Stability against breakup of charges (−1, −1, −1, +4) of masses (10, 1.5, 1.5, 1)

Four point charges move in continuous three-dimensional space, with H = Σ pᵢ²/2mᵢ + Σᵢ<ⱼ qᵢqⱼ/rᵢⱼ and ħ = 1. Particles 1 to 4 have charges −1, −1, −1, +4 and masses 10, 1.5, 1.5, 1. E is the bottom of the spectrum, at zero total momentum, with identical particles symmetric in space. Labels such as 14 name groups of particles. Is there a bound state, and by how much?

All bounds are rounded outwards (lower ones down, upper ones up). Percentages come from the printed numbers and, except the first trial function's, are rounded down.

By the HVZ theorem the continuum starts at the lowest breakup into two fragments. A trial energy proves binding only against lower bounds on those. A fragment with no attraction counts as 0, and a pair with attraction −g/r and ν = 1/mᵢ + 1/mⱼ has −g²/(2ν). Triples are bounded below by a verified local energy (Barta) or by their pairs. Upper bounds come from Gaussians or from their own breakups. Rounded outwards:
14: g = 4, ν = 1.1, energy [−7.2728, −7.2727]
24, 34: g = 4, ν = 5/3, energy −4.8
124, 134: [−11.4737, −11.4529], at least 57% below its pair 14
234: [−8.6648, −8.6521], at least 80% below its pair 24

The breakups, up to symmetry, are:
fragments | their charges | energy
124 + 3 | +2, −1 | [−11.4737, −11.4529]
234 + 1 | +2, −1 | [−8.6648, −8.6521]
14 + 23 | +3, −2 | [−7.2728, −7.2727]
12 + 34 | −2, +3 | −4.8
123 + 4 | −3, +4 | 0
The lowest is 124 + 3. If the lowest breakup has oppositely charged fragments, their 1/r tail binds them. Here every breakup is of that type. So the system is bound whatever a trial function gives.

A first trial function is exp(−Σ aᵢⱼrᵢⱼ²), with a₁₄ = 3.4, a₂₄ = a₃₄ = 0.88 and the rest zero. Its kinetic energy is (3/2)Σaν ≈ (3/2)(3.4 × 1.1 + 2 × 0.88 × 5/3) ≈ 10.01. Each ⟨1/r⟩ is √(8/(πΩ)), where Ω is the pair's resistance in a network of conductances aᵢⱼ: Ω₁₂ = Ω₁₃ = 1.430, Ω₁₄ = 0.2941, Ω₂₃ = 2.273, Ω₂₄ = Ω₃₄ = 1.136. The potential energy is 2 × 1.334 − 4 × 2.943 + 1.058 − 8 × 1.497 ≈ −20.02. The total, about −10.01, is 13% short of −11.4737.

Sums of such Gaussians, symmetrized and with every aᵢⱼ locally optimized as a random search adds terms, under a growing cap on their widths, give in ball arithmetic the upper bounds U. Margins are relative, and rounded down.
Gaussians | U | margin below −11.4737 | below −11.4529 (no proof) | seconds
1 | −12.25 | 6.76% | 6.95% | 0.03
3 | −13.71 | 19.4% | 19.7% | 0.09
8 | −14.02 | 22.1% | 22.4% | 0.4
20 | −14.0956 | 22.8% | 23.0% | 1.2
60 | −14.1054 | 22.9% | 23.1% | 3.2
200 | −14.1059 | 22.9% | 23.1% | 17

U first passes −11.4737 with one Gaussian. The system is bound, by at least 2.63. A separate splitting of H into triples gives E ≥ −14.465, so the binding energy is at most 3.02.

In the last trial state (⟨1/r⟩ is rounded so as to raise the energy, and ⟨r⟩ is uncertified):
pairs | qᵢqⱼ | ⟨1/r⟩ | ⟨r⟩ | ⟨r⟩ of the pair alone
12, 13 | +1 | 2.0660 | 0.652 | –
14 | −4 | 3.8623 | 0.381 | 0.413
23 | +1 | 1.5099 | 0.875 | –
24, 34 | −4 | 2.3005 | 0.646 | 0.625